Squares of differential operators for a position-dependent mass

(a) On the line, with p = −i d/dx, let H = (1/2)px²p + p² + 4x⁴ − 2x. Enclose E₀, the infimum of ⟨H⟩.
(b) As in (a), with H = 2px²p + p² + 4x⁴ − 2x.

Bounds are rounded outwards (lower ones down, upper ones up). Gaps and percentages come from the rounded numbers as printed.

(a) H is real, so take ψ real. Products are reduced by parts: ∫fψψ′ = −½∫f′ψ².

The squares
  4‖x²ψ + (3/16)ψ′ − (11/32)ψ‖² = ⟨(9/64)p² + 4x⁴ − (11/4)x² − (3/2)x + 121/256⟩
  (1/2)‖xψ′‖² = ⟨(1/2)px²p⟩
  (55/64)‖ψ′ + (96/55)xψ − (3/22)ψ‖² = ⟨(55/64)p² + (144/55)x² − (9/22)x − 4179/2816⟩
  (29/220)‖xψ − (10/29)ψ‖² = ⟨(29/220)x² − (1/11)x + 5/319⟩
add up to ⟨H − 231/232⟩, so E₀ ≥ 231/232 > 0.995.

Mixing xψ′ into the squares does better:
  4‖x²ψ + (11/32)xψ′ + (5/64)ψ′ − (5/64)ψ‖² = ⟨(121/256)px²p + (55/256)pxp + (25/1024)p² + 4x⁴ − (19/4)x² − (5/8)x + 135/1024⟩
  (7/256)‖xψ′ − (55/14)ψ′ − (64/7)xψ + (23/14)ψ‖² = ⟨(7/256)px²p − (55/256)pxp + (3025/7168)p² + (16/7)x² − (9/28)x − 6833/7168⟩
  (31/56)‖ψ′ + (64/31)xψ − (53/124)ψ‖² = ⟨(31/56)p² + (512/217)x² − (212/217)x − 28935/27776⟩
  (13/124)‖xψ − (19/52)ψ‖² = ⟨(13/124)x² − (19/248)x + 361/25792⟩
These add up to ⟨H − 3077/1664⟩, so E₀ ≥ 3077/1664 > 1.849.

The state e^(−7(x − 1/6)²/6) has ⟨px²p⟩ = 169/216, ⟨p²⟩ = 7/6, ⟨x⁴⟩ = 11065/63504 and ⟨x⟩ = 1/6, so E₀ ≤ 169/432 + 7/6 + 11065/15876 − 1/3 < 1.922.

So 1.849 ≤ E₀ ≤ 1.922, a gap of 3.0% of the height above the least value of H's Weyl symbol (2.41). Numerically (uncertified) E₀ ≈ 1.9114. On the same scale the lower bounds 0.995 and 1.849 miss it by 38% and 2.6%, and the upper by 0.44%.

(b) The squares
  4‖x²ψ + (3/16)ψ′ − (11/32)ψ‖² = ⟨(9/64)p² + 4x⁴ − (11/4)x² − (3/2)x + 121/256⟩
  2‖xψ′‖² = ⟨2px²p⟩
  (55/64)‖ψ′ + (96/55)xψ − (3/22)ψ‖² = ⟨(55/64)p² + (144/55)x² − (9/22)x − 4179/2816⟩
  (29/220)‖xψ − (10/29)ψ‖² = ⟨(29/220)x² − (1/11)x + 5/319⟩
add up to ⟨H − 231/232⟩, so E₀ ≥ 231/232 > 0.99.

Mixing xψ′ into the squares does better:
  4‖x²ψ + (113/160)xψ′ + (23/160)ψ‖² = ⟨(12769/6400)px²p + 4x⁴ − (293/40)x² − 207/640⟩
  (31/6400)‖xψ′ − (160/31)xψ + (121/31)ψ‖² = ⟨(31/6400)px²p + (4/31)x² − (9/62)x + 1089/19840⟩
  ‖ψ′ + (107/40)xψ − (7/20)ψ‖² = ⟨p² + (11449/1600)x² − (749/400)x − 1021/400⟩
  (2001/49600)‖xψ + (146/667)ψ‖² = ⟨(2001/49600)x² + (219/12400)x + 15987/8270800⟩
These add up to ⟨H − 37607/13340⟩, so E₀ ≥ 37607/13340 > 2.81.

The state e^(−6(x − 1/5)²/5) has ⟨px²p⟩ = 399/500, ⟨p²⟩ = 6/5, ⟨x⁴⟩ = 21817/120000 and ⟨x⟩ = 1/5, so E₀ ≤ 399/250 + 6/5 + 21817/30000 − 2/5 = 93697/30000 < 3.13.

So 2.81 ≤ E₀ ≤ 3.13, a gap of 12% of the height above the least value of H's Weyl symbol (2.78). Numerically (uncertified) E₀ ≈ 3.031. On the same scale the lower bounds 0.99 and 2.81 miss it by 73% and 7.9%, and the upper by 3.6%.